Weighted clusters for the spin-1/2 XXZ model on a partly bond-decorated ruby lattice, J = (1, 0.5), Δ = −0.5

Spins 1/2 sit on the infinite ruby lattice with an extra site on each bond of one kind. Its 2D cell has twelve sites (A1 to A6, B1 to B6), and B2(1,0) is B2 shifted by (1,0) cells. Each cell's 18 bonds form two symmetry classes:
class 1, J₁ = 1: A1–A3, A1–A5, A2–A4, A2–A6, A3–A5, A4–A6 (original bonds, making triangles)
class 2, J₂ = 0.5: A1–B1, A1–B4, A2–B1, A2–B2, A3–B2(1,0), A3–B6, A4–B3, A4–B4(0,−1), A5–B3(1,0), A5–B5, A6–B5, A6–B6(0,−1) (making dodecagons)
H = Σ J (SˣᵢSˣⱼ + SʸᵢSʸⱼ + Δ SᶻᵢSᶻⱼ) counts each bond once, with Δ = −0.5 and ħ = 1. Bound the ground-state energy per site, e.

Bounds are rounded outwards (lower ones down, upper ones up), and a tiny safety margin can shift even round values. Gaps and percentages come from the printed numbers.

Let t₁, t₂ be the means of ⟨SˣSˣ + SʸSʸ⟩ over each class and z₁, z₂ those of ⟨SᶻSᶻ⟩ over each class. Then e = 0.5 t₁ + 0.5 t₂ − 0.25 z₁ − 0.25 z₂. One bond splits by its total Sᶻ, with levels −0.375, 0.625, −0.125 in class 1; −0.1875, 0.3125, −0.0625 in class 2. Term by term, e ≥ −(1/2) × 0.375 − 0.1875 = −0.3750.

Any state bounds e from above. These repeat a unit along the given cell vectors, perhaps with commuting or disjoint gates on top, so that interval arithmetic can evaluate them on the infinite lattice.
optimized unit | repeated by | e ≤
24 unentangled spins | (1,0) (1,−2) | −0.1779
24 spins with 36 commuting gates exp(−iθSᶻSᶻ), one a bond, in local axes | (1,0) (1,−2) | −0.1840
one 16-site and one 8-site cluster | (1,0) (1,−2) | −0.1851
one 16-site and one 8-site cluster joined by three 4-site and three 3-site gates | (1,0) (1,−2) | −0.1877

For Anderson's cluster bound, spread one cell's total couplings, 6 for t₁, 6 for t₂, −3 for z₁ and −3 for z₂, over the matching terms in a cluster, to make an operator W. Averaged over its symmetry copies, ⟨W⟩ = 12e in the ground state, so e ≥ λ/12 for its lowest eigenvalue λ. The weights can be tuned, and other terms added with weights that cancel over equivalent places, since neither changes that average. These are six of 50 clusters tried with tuned weights, each the best trade-off of bound and simplicity in its size range, except IV, picked as a weaker contrast:
I, A1 with its four neighbours: A1, A3, A5, B1, B4
II, A1 with its four neighbours and two further sites: A1, A3, A5, B1, B4, A2, A4(0,1)
III, A1 with its four neighbours and four further sites: A1, A3, A5, B1, B4, A2, A4(0,1), B2, B3(0,1)
IV, a class-1 triangle with its six neighbours: A1, A3, A5, B1, B4, B5, B6, B2(1,0), B3(1,0)
V, a hexagon with its six neighbours: A1, A5, B5, A6, A2, B1, A3, A4, B2, B4, B3(1,0), B6(0,−1)
VI, B1 with its two neighbours and eleven further sites: B1, A1, A2, A5, A6, B5, A3, A4, B2, B4, B3(1,0), B6(0,−1), A3(−1,0), A4(0,1)

The table has certified lower bounds on e, with the number of free weights in brackets. The gap is from a row's best bound to the best trial state's energy, relative to that energy's magnitude, 0.1877.
cluster | sites | bonds by class | equal weights | tuned weights | added pair terms | added four-site terms | gap | seconds
I | 5 | 3+2 | −0.2108 | −0.2063 (2) | none free | none free | 9.9% | 0.1
II | 7 | 3+4 | −0.2064 | −0.2014 (4) | none free | none free | 7.3% | 0.2
III | 9 | 3+6 | −0.2046 | −0.1999 (6) | −0.1998 (10) | not run | 6.4% | 0.4
IV | 9 | 3+6 | −0.2026 | none free | none free | none free | 7.9% | 0.1
V | 12 | 6+8 | −0.2019 | −0.1994 (4) | −0.1992 (8) | not run | 6.1% | 1
VI | 14 | 6+10 | −0.2016 | −0.1984 (12) | −0.1981 (48) | not run | 5.5% | 18
On VI, tuned weights close 23% of the gap from −0.2016 and added pair terms 2.2%. The 7 sites of II beat the 9 of IV by 0.0012.

Number the sites of III from 1 to 9. Each row's terms share its weight evenly.
for | terms | equal weight | mean in a ground state of that W | tuned weight
t₁ | 1–2, 1–3 | 4 | 0.000 | 4.08
t₁ | 2–3 | 2 | −0.500 | 1.92
t₂ | 1–4, 1–5 | 2 | −0.314 | 3.26
t₂ | 4–6, 5–7 | 2 | −0.291 | 2.13
t₂ | 6–8, 7–9 | 2 | −0.380 | 0.61
z₁ | 1–2, 1–3 | −2 | 0.000 | −2.02
z₁ | 2–3 | −1 | −0.250 | −0.98
z₂ | 1–4, 1–5 | −1 | −0.076 | −1.49
z₂ | 4–6, 5–7 | −1 | −0.060 | −1.25
z₂ | 6–8, 7–9 | −1 | −0.132 | −0.26
Equal weights let t₁ be −0.500 on 2–3 but 0.000 on the equivalent 1–2. Tuning gives these two terms the weights 1.9 and 2.0, and both means become −0.130 in a mixture of the tuned W's lowest states. For total Sᶻ = 1/2, 3/2, 5/2, 7/2, 9/2, W's lowest levels are −2.3991, −2.3780, −2.2842, −2.0431, −1.5000. With these rounded weights, interval Cholesky factorization proves W ≥ −2.3991, so e ≥ −0.2000. The table's −0.1999 comes from a separate certificate, with the weights tuned to seven decimals.

The best lower bound is the table's entry for VI with added pair terms, whose certificate isn't printed. So −0.1981 ≤ e ≤ −0.1877, which is 0.0098 to 0.0202 below the unentangled state's −0.1779. Diagonalizing 12 sites with periods (1,0) (0,1) gives an uncertified −0.1779, which the upper bound rules out for the infinite lattice.
uncertified mean | optimum of cluster VI | best trial state | difference × coefficient in e
t₁ | −0.1267 | −0.1182 | 0.0043
t₂ | −0.3029 | −0.2795 | 0.0117
z₁ | −0.0072 | 0.0027 | −0.0025
z₂ | −0.0599 | −0.0473 | −0.0032
The last column adds up to 0.0103, which differs from cluster VI's gap of 0.0104 owing to rounding.

Retuning cluster V, without added terms, at other values of Δ gives these bounds, beside its uncertified means:
Δ | e ≥ | t₁ | t₂ | z₁ | z₂
−1.1 | −0.2751 | 0.00 | 0.00 | 0.25 | 0.25
−0.9 | −0.2251 | 0.00 | 0.00 | 0.25 | 0.25
−0.7 | −0.1940 | −0.11 | −0.29 | 0.03 | −0.05
−0.3 | −0.2078 | −0.13 | −0.31 | −0.02 | −0.07
−0.1 | −0.2183 | −0.14 | −0.31 | −0.03 | −0.08
0.3 | −0.2441 | −0.14 | −0.31 | −0.05 | −0.09
Used as a trial state at another Δ, the original ground state has energy e + (0.5 z₁ + 0.5 z₂)(Δ + 0.5), which can't be below that row's bound. Since e ≤ −0.1877, Δ = 0.3 gives 0.5 z₁ + 0.5 z₂ ≥ (−0.2441 + 0.1877)/0.8 ≥ −0.071 and Δ = −0.7 gives 0.5 z₁ + 0.5 z₂ ≤ (−0.1940 + 0.1877)/(−0.2) ≤ 0.032.